The ground-state spin of V₁₇ as a polyhedron of 12 triangles and 9 quadrilaterals

Sites 1, 2, 4, 6, 8, 10, 11, 12, 13, 15, 16 are V³⁺ (s = 1); sites 3, 5, 7, 9, 14, 17 are V⁴⁺ (s = 1/2). H = Σ J Sᵢ·Sⱼ over 36 bonds (model values, cm⁻¹):
J = 40 on 2–3, 2–7, 3–4, 4–5, 5–6, 6–7, 9–10, 9–12, 10–17, 12–14, 14–16, 16–17
J = 30 on 1–2, 1–4, 1–6, 2–13, 4–15, 6–8, 8–10, 10–11, 11–12, 11–16, 12–13, 15–16
J = 20 on 3–13, 3–15, 5–8, 5–15, 7–8, 7–13, 8–9, 8–17, 9–13, 13–14, 14–15, 15–17
Without diagonalizing, which total spin from 0 to 14 has the least energy E(S)? M is the total Sᶻ.

Bounds are rounded outwards (lower ones down, upper ones up). Differences and the percentage come from the printed bounds.

Lieb–Mattis fails on the loop 2–3–13–2, with its 3 antiferromagnetic bonds. A best collinear state turns 2, 4, 6, 10, 12, 16 down and frustrates 12 bonds, for an energy −720 + 2×120 = −480 and |M| = 2. A matrix-product state certifies E(2) ≤ −671.64. Any sector with a lower bound above that is out.

Split H − 106M into solvable pieces and their symmetry images, whose minima add up to a lower bound. S(A) sums the spins on the sites A, and a ⊗ b → c gives the sizes of two spins and of their sum. M′ is a piece's own M:
  6 S₂·S(1,3) − 9M′ is least at 1 ⊗ 3/2 → 1/2: 6×(−2.5) − 9×(1/2) = −19.5 [12 images]
  9 S₂·S(3,7) − 9M′ is least at 1 ⊗ 1 → 0: 9×(−2) − 9×0 = −18; likewise S₄·S(3,5), S₆·S(5,7), S₁₀·S(9,17), S₁₂·S(9,14) and S₁₆·S(14,17)
  S₃·S(2,4,13,15) is least at 1/2 ⊗ 4 → 7/2: −2.5 [6 images]
  7.5 S(2,3,13)² − 22.5M′ is least at spin 1/2: 7.5×0.75 − 22.5×(1/2) = −5.625 [12 images]
  9 S(1,3)·S(2,4) − 17M′ is least at 3/2 ⊗ 2 → 3/2: 9×(−3) − 17×(3/2) = −52.5 [6 images]
  4 S(3,14)·S(13,15) − 8M′ is least at 1 ⊗ 2 → 1: 4×(−3) − 8×1 = −20; likewise S(5,17)·S(8,15) and S(7,9)·S(8,13)
Bonds in several pieces get their full J: 2×9 + 2×6 = 30 on 1–2; 15 + 2×9 + 6 + 1 = 40 on 2–3; 2×15 = 30 on 2–13; 15 + 4 + 1 = 20 on 3–13 (and bonds equivalent by symmetry). The pieces' fields total 3×17 + 6×9 = 105 on 1, 11; 2×22.5 + 2×17 + 3×9 = 106 on 2, 4, 6, 10, 12, 16; 2×22.5 + 17 + 4×9 + 8 = 106 on 3, 5, 7, 9, 14, 17; 4×22.5 + 2×8 = 106 on 8, 13, 15. The field missing on single spins costs at most 2×1×1 = 2. Subtract the squares' s(s+1) terms, 427.5. The sum is −12×19.5 − 6×18 − 6×2.5 − 12×5.625 − 6×52.5 − 3×20 − 2 − 427.5 = −1229, so at M = S, E(S) ≥ −1229 + 106S. That reaches −671.64 at S ≈ 5.26, and excludes S ≥ 6.

A moment bound minimizes ⟨H⟩ requiring only ⟨O†O⟩ ≥ 0 for spin polynomials O of a given degree, and that S² acts as S(S+1) in the moments used. Optimality adds two facts about a sector's lowest state: ⟨[H, Sᵢ·Sⱼ×Sₖ]⟩ = 0, and ⟨[O, [H, O]]⟩ ≥ 0 for O = Σ c Sᵢ·Sⱼ. Certified bounds on E(S) (costs are for S = 2), with a dash where one wasn't run:
S | multiplets | degree 1 (21 moments, <0.1 s) ≥ | degree 2 (853, 2 s) ≥ | + optimality (853, 3 s) ≥ | trial ≤
0 | 78,655 | −1035.36 | −688.35 | −683.67 | −660.77
1 | 212,815 | −1049.98 | −694.44 | −689.54 | −667.24
2 | 288,205 | −1044.56 | −685.11 | −681.50 | −671.64
3 | 294,735 | −1023.88 | −649.23 | −644.87 | −631.01
4 | 247,995 | −982.25 | −596.53 | – | –
5 | 176,847 | −925.39 | −528.54 | – | –
The spins not listed are already excluded.

Degree 1 removes none; degree 2 removes S = 3, 4 and 5; optimality removes none. E(2) is enclosed to 9.86 cm⁻¹ (1.5% of 671.64). The bounds don't decide among S = 0, 1 and 2. The trial energy for S = 1 is 4.4 cm⁻¹ above that for 2, and E(1) is enclosed to 22.3.

Uncertified mean ⟨Sᶻᵢ⟩ at M = S = 2 in the last relaxation (trial state in brackets): 0.55 (0.60) on {1,11}, −0.42 (−0.49) on {2,4,6,10,12,16}, 0.18 (0.23) on {3,5,7,9,14,17}, 0.78 (0.78) on {8,13,15}. Over all sites they add up to M, apart from rounding.